Ground-state phase diagram of the 3-state Potts model on the stretched triangular lattice

The infinite stretched triangular lattice consists of the integer points (x, y) with x + y even, with metric R² = x² + 5y². Each site has one of 3 colours s, and H = Σ J δ(sᵢ, sⱼ), counting each pair once, with couplings labelled by symmetry class.

class | R² | example | pairs per site
1 | 4 | (0,0) to (2,0) | 1
2 | 6 | (0,0) to (1,1) | 2
3 | 14 | (0,0) to (3,1) | 2

Bound the ground-state energy per site, E₀, for all real J₁, J₂ and J₃.

With spatial averages P = ⟨δ(sᵢ, sⱼ)⟩, the energy per site is E = J₁P₁ + 2J₂P₂ + 2J₃P₃. An inequality that holds in every state of a small cluster can be averaged over all the cluster's symmetry images. That makes it a linear constraint on these moments in any configuration, periodic or not. Below, a, b, c, … are the values on a cluster's sites, in order, and brackets give the classes of their pairs.

On the triangle a (−2,0), b (0,0), c (1,1) [ab in class 1; bc in 2; ac in 3], weights 1, −1, 1 give ⟨Σ N²⟩ = 3 − 2P₁ − 2P₂ + 2P₃ ≥ 1, or L₁ = 1 − P₁ − P₂ + P₃ ≥ 0. Here N is the total weight of the sites of one colour, and 3 integers with a given sum have the least Σ N² when as equal as possible.
On the sites of L₁, weights −1, 1, 1 give ⟨Σ N²⟩ = 3 − 2P₁ + 2P₂ − 2P₃ ≥ 1, or L₂ = 1 − P₁ + P₂ − P₃ ≥ 0.
On the triangle a (0,0), b (2,0), c (1,1) [ab in 1; ac, bc in 2], weights 1, 1, −1 give ⟨Σ N²⟩ = 3 + 2P₁ − 4P₂ ≥ 1, or L₃ = 1 + P₁ − 2P₂ ≥ 0.
On the sites of L₁, weights 1, 1, −1 give ⟨Σ N²⟩ = 3 + 2P₁ − 2P₂ − 2P₃ ≥ 1, or L₄ = 1 + P₁ − P₂ − P₃ ≥ 0.
On the parallelogram a (0,0), b (2,0), c (−1,1), d (1,1) [ab, cd in 1; ac, ad, bd in 2; bc in 3], unit weights give ⟨Σ N²⟩ = 4 + 4P₁ + 6P₂ + 2P₃ ≥ 4+1+1, or L₅ = −1 + 2P₁ + 3P₂ + P₃ ≥ 0.

These, with the obvious P₁ ≥ 0, P₂ ≥ 0 and P₃ ≥ 0, enclose a polytope with 8 vertices. As E is linear, its least value at a vertex bounds E₀ from below.

vertex | k with Lₖ = 0 | P₁ | P₂ | P₃ | E
I | 1, 2, 3, 4 | 1 | 1 | 1 | J₁ + 2J₂ + 2J₃
II | 1, 2 | 1 | 0 | 0 | J₁
III | 3, 4 | 0 | 1/2 | 1/2 | J₂ + J₃
IV | 3 | 0 | 1/2 | 0 | J₂
V | 2, 4, 5 | 0 | 0 | 1 | 2J₃
VI | 5 | 1/2 | 0 | 0 | J₁/2
VII | 1, 3 | 1/3 | 2/3 | 0 | (J₁ + 4J₂)/3
VIII | 5 | 0 | 1/3 | 0 | 2J₂/3

Periodic structures realize these:
I: colour 1 everywhere.
II: colour 1 where x ≡ 0 mod 2; otherwise colour 2 (2-site cell).
III: colour 1 where x − y ≡ 0 mod 4; otherwise colour 2 (2-site cell).
IV: colour 1 where x − y ≡ 0 mod 3; colour 2 for 2; otherwise colour 3 (3-site cell).
V: colour 1 where x ≡ 0 mod 3; colour 2 for 1; otherwise colour 3 (3-site cell).
VI: colour 1 at (0,0); colour 2 at (0,2); otherwise colour 3, with periods (4,0), (2,2) (4-site cell).
VII: colour 1 where x ≡ 0, 1, 2 mod 6; otherwise colour 2 (6-site cell).
VIII: colour 1 where x ≡ 0, 1, 5 mod 9; colour 2 for 3, 4, 8; otherwise colour 3 (9-site cell).

As all 8 are realized, the bound is always exact. A realized vertex is a ground state wherever no adjacent vertex (in brackets) is lower, for example:
II: J₂ + J₃ ≥ 0 (I), 2J₃ ≥ J₁ (V), J₁ ≤ 0 (VI), 2J₂ ≥ J₁ (VII).
III: J₁ + J₂ + J₃ ≥ 0 (I), J₃ ≤ 0 (IV), J₃ ≥ J₂ (V).
IV: J₃ ≥ 0 (III), J₁ + J₂ ≥ 0 (VII), J₂ ≤ 0 (VIII).
V: J₁ + 2J₂ ≥ 0 (I), J₁ ≥ 2J₃ (II), J₂ ≥ J₃ (III), J₁ ≥ 4J₃ (VI), J₂ ≥ 3J₃ (VIII).
VI: J₁ ≥ 0 (II), 4J₃ ≥ J₁ (V), 4J₂ ≥ 3J₁ (VIII).
VII: J₁ + J₂ + 3J₃ ≥ 0 (I), J₁ ≥ 2J₂ (II), J₁ + J₂ ≤ 0 (IV).
VIII: J₂ ≥ 0 (IV), 3J₃ ≥ J₂ (V), 3J₁ ≥ 4J₂ (VI).

The last table starts from the box in which each moment has its own range, and admits the Lₖ by cluster size. It counts the region's vertices and those that a structure realizes. The searches whose results were kept took 0.2 s.

inequalities | vertices | realized | relative volume
none | 8 | 3 | 2.48
up to 3 sites | 7 | 6 | 1.07
up to 4 sites | 8 | 8 | 1.00